Blume–Capel model on the pyrochlore lattice, with J₁, h and D

The infinite pyrochlore lattice has sites (0,0,0), (1,1,0), (1,0,1), (0,1,1), repeated with periods (2,2,0), (2,0,2) and (0,2,2), with metric R² = x² + y² + z². Each site has a spin S = 0 or ±1, and H = Σ J SᵢSⱼ + Σ D Sᵢ² − Σ h Sᵢ, counting each pair once, with couplings labelled by symmetry class.

class | R² | example | pairs per site
1 | 2 | (0,0,0) to (1,1,0) | 3

Bound the ground-state energy per site, E₀, for (J₁, h, D) = (2, 9, 3), (4, 2, 5), (5, 9, 7), (4, 1, 1), (1, 6, 1), (3, 5, 2) and (−4, 1, 2).

With spatial averages M = ⟨S⟩, Q = ⟨S²⟩ and C = ⟨SᵢSⱼ⟩, the energy per site is E = 3J₁C₁ − hM + DQ. An inequality that holds in every state of a small cluster can be averaged over all the cluster's symmetry images. That makes it a linear constraint on these moments in any configuration, periodic or not. Below, a, b, c, … are the values on a cluster's sites, in order, and brackets give the classes of their pairs. Each step adds a constraint that the last optimum violates, and minimizes E again. The steps were picked from a wider search, with the final certificate known.

For (2, 9, 3), E = −9M + 3Q + 6C₁. Term by term, E ≥ −15 at the moments (M, Q, C₁) = (1, 0, −1).
On the site a (0,0,0), the integer N = a has ⟨N⟩ = M and ⟨N²⟩ = Q, so N(N−1) ≥ 0 gives L₁ = −M + Q ≥ 0. It was −1 at the last optimum; now linear programming gives E ≥ −12 at (1, 1, −1).
On (0,0,0), (1,1,0) [in class 1], (a+b)(a+b−1) ≥ 0 gives L₂ = −M + Q + C₁ ≥ 0. It was −1; now E ≥ −6 at (1, 1, 0).
On the sites of L₂, (a+b−1)(a+b−2) ≥ 0 gives L₃ = 1 − 3M + Q + C₁ ≥ 0. It was −1; now E ≥ −9/2 at (1/2, 1, −1/2).
On the sites of L₂, −a − b + ab ≥ −1 in all 3² states, so L₄ = 1 − 2M + C₁ ≥ 0. It was −1/2; now E ≥ −3 at (1/2, 1/2, 0).
On the equilateral triangle a (0,0,0), b (1,1,0), c (1,0,1) [all pairs in class 1], (a+b+c−1)(a+b+c−2) ≥ 0 gives L₅ = 2 − 9M + 3Q + 6C₁ ≥ 0. It was −1; now E ≥ −2 at (2/3, 2/3, 1/3).
The certificate is E + 2 = L₅, in which no term is negative. From above, a search of periodic cells suggests S = +1 where x ≡ 1 mod 2; otherwise S = 0 (4-site cell). Per cell SᵢSⱼ sums to 2 over 12 pairs, and the moments are (1/2, 1/2, 1/6), so E₀ = −2.
Relative to the ordering energy (a uniformly random configuration’s energy minus this one’s), 2 + 2 = 4, the gap went 325%, 250%, 100%, 63%, 25%, 0, and dropping one constraint reopens it to 25% (L₅).

For (4, 2, 5), E = −2M + 5Q + 12C₁. With L₁ to L₅, E ≥ −10 at (−1, 0, −1).
On the sites of L₂, (a+b)(a+b+1) ≥ 0 gives L₆ = M + Q + C₁ ≥ 0. It was −2; now E ≥ −91/15 at (−1/15, 1, −14/15).
On the sites of L₅, (a+b+c)(a+b+c−1) ≥ 0 gives L₇ = −M + Q + 2C₁ ≥ 0. It was −4/5; now E ≥ −7/3 at (−1/3, 1, −2/3).
On the sites of L₅, (a+b+c)(a+b+c+1) ≥ 0 gives L₈ = M + Q + 2C₁ ≥ 0. It was −2/3; now E ≥ −1 at (0, 1, −1/2).
On the regular tetrahedron a (0,0,0), b (1,1,0), c (1,0,1), d (0,1,1) [all pairs in class 1], N = a+b+c+d has ⟨N⟩ = 4M and ⟨N²⟩ = 4Q + 12C₁, so N(N−1) ≥ 0 gives L₉ = −M + Q + 3C₁ ≥ 0. It was −1/2; now E ≥ 0 at (0, 0, 0).
The certificate is E = (3/2)L₆ + (7/2)L₉. Take S = 0 everywhere. Per cell SᵢSⱼ sums to 0 over 12 pairs, which matches the optimum, so E₀ = 0.
Relative to the ordering energy, 10/3, the gap went 300%, 182%, 70%, 30%, 0, and dropping one constraint reopens it to 30% (L₉). Dropping just L₆ costs nothing. For general couplings the multipliers are (3J₁ − 3h)/4 on L₆, (3J₁ + h)/4 on L₉ and (h + 2D − 3J₁)/2 on Q. Varying h alone, the proof holds for 2 ≤ h ≤ 4.

For (5, 9, 7), E = −9M + 7Q + 15C₁. With L₁ to L₉, E ≥ −2/3 at (1/3, 1/3, 0).
On the sites of L₉, N = a+b+c+d has ⟨N⟩ = 4M and ⟨N²⟩ = 4Q + 12C₁, so (N−1)(N−2) ≥ 0 gives L₁₀ = 1 − 6M + 2Q + 6C₁ ≥ 0. It was −1/3; now E ≥ −1/2 at (1/4, 1/4, 0).
The certificate is E + 1/2 = 2L₁ + 4L₉ + (1/2)L₁₀. Take S = +1 where x − y − z ≡ 2 mod 4; otherwise S = 0 (4-site cell). Per cell SᵢSⱼ sums to 0 over 12 pairs, which matches the optimum, so E₀ = −1/2.
Relative to the ordering energy, 14/3 + 1/2 = 31/6, the gap went 3.2%, 0, and dropping one constraint reopens it to 3.2% (L₁₀). Dropping just L₁ or L₉ costs nothing. As C₁ = −(1/3)L₁ + (1/3)L₉, any configuration within ε of E₀ has −(1/6)ε ≤ C₁ ≤ (1/12)ε.

For (4, 1, 1), E = −M + Q + 12C₁. With L₁ to L₁₀, E ≥ −18/5 at (−1/5, 1, −2/5).
On the sites of L₅, ab + ac + bc ≥ −1 in all 3³ states, so L₁₁ = 1 + 3C₁ ≥ 0. It was −1/5; now E ≥ −3 at (0, 1, −1/3).
The certificate is E + 3 = L₉ + 3L₁₁. Take S = −1 where z ≡ 1 mod 2; otherwise S = +1 (4-site cell). Per cell SᵢSⱼ sums to −4 over 12 pairs, which matches the optimum, so E₀ = −3.
Relative to the ordering energy, 2/3 + 3 = 11/3, the gap went 16%, 0, and dropping one constraint reopens it to 9.1% (L₉) or 16% (L₁₁). For general couplings the multipliers are h on L₉, J₁ − h on L₁₁ and h − D on (1 − Q). Varying D alone, the proof holds for D ≤ 1.

For (1, 6, 1), E = −6M + Q + 3C₁. With L₁ to L₁₁, E ≥ −7/3 at (2/3, 2/3, 1/3).
On the sites of L₉, N = a+b+c+d has ⟨N⟩ = 4M and ⟨N²⟩ = 4Q + 12C₁, so (N−2)(N−3) ≥ 0 gives L₁₂ = 3 − 10M + 2Q + 6C₁ ≥ 0. It was −1/3; now E ≥ −9/4 at (3/4, 3/4, 1/2).
The certificate is E + 9/4 = (1/2)L₁ + (3/2)L₄ + (1/4)L₁₂. Take S = 0 where x + y + z ≡ 0 mod 4; otherwise S = +1 (4-site cell). Per cell SᵢSⱼ sums to 6 over 12 pairs, which matches the optimum, so E₀ = −9/4.
Relative to the ordering energy, 2/3 + 9/4 = 35/12, the gap went 2.9%, 0, and dropping one constraint reopens it to 4.3% (L₄) or 2.9% (L₁₂). Dropping just L₁ costs nothing. As Q = 3/4 + (1/2)L₁ − (3/2)L₄ + (1/4)L₁₂, any configuration within ε of E₀ has 3/4 − ε ≤ Q ≤ 3/4 + ε.

For (3, 5, 2), E = −5M + 2Q + 9C₁. With L₁ to L₁₂, E ≥ −3/2 at (1/4, 1, −1/4).
On the regular tetrahedron a (0,0,0), b (1,1,0), c (1,0,1), d (0,1,1), add these lines, whose means follow the arrows:
  −(a + b + c + d) → −4M
  ab + ac + ad + bc + bd + cd → 6C₁
Over 3⁴ states the least sum is −2, so L₁₃ = 1 − 2M + 3C₁ ≥ 0. It was −1/4; now E ≥ −5/4 at (1/4, 3/4, −1/6).
The certificate is E + 5/4 = (3/2)L₉ + (1/4)L₁₀ + L₁₃. Take S = −1 at (0,1,1); S = 0 at (1,1,0); otherwise S = +1, with periods (2,2,0), (2,0,2), (0,2,2) (4-site cell). Per cell SᵢSⱼ sums to −2 over 12 pairs, which matches the optimum, so E₀ = −5/4.
Relative to the ordering energy, 4/3 + 5/4 = 31/12, the gap went 9.7%, 0, and dropping one constraint reopens it to 16% (L₉), 4.8% (L₁₀) or 9.7% (L₁₃). For general couplings the multipliers are (2J₁ − h + D)/2 on L₉, (h + D − 2J₁)/4 on L₁₀ and J₁ − D on L₁₃. Varying D alone, the proof holds for 1 ≤ D ≤ 3. Below 1 the structure is beaten by S = −1 where z ≡ 1 mod 2; otherwise S = +1 (4-site cell), with moments (0, 1, −1/3). Above 3 it is beaten by S = +1 where x − y − z ≡ 2 mod 4; otherwise S = 0 (4-site cell), with moments (1/4, 1/4, 0).

For (−4, 1, 2), E = −M + 2Q − 12C₁. With L₁ to L₁₃, E ≥ −12 at (0, 0, 1).
On the sites of L₂, (a−b)(a−b−1) ≥ 0 gives L₁₄ = Q − C₁ ≥ 0. It was −1; now E ≥ −11 at (1, 1, 1).
The certificate is E + 11 = L₁ + L₁₄ + 11(1 − C₁). Take S = +1 everywhere. Per cell SᵢSⱼ sums to 12 over 12 pairs, which matches the optimum, so E₀ = −11.
Relative to the ordering energy, 4/3 + 11 = 37/3, the gap went 8.1%, 0, and dropping one constraint reopens it to 8.1% (L₁₄). Dropping just L₁ costs nothing. As Q = 1 + L₁₄ − (1 − C₁), and Q ≤ 1 always, any configuration within ε of E₀ has 1 − (1/11)ε ≤ Q ≤ 1.

The searches whose results were kept took 0.3 s.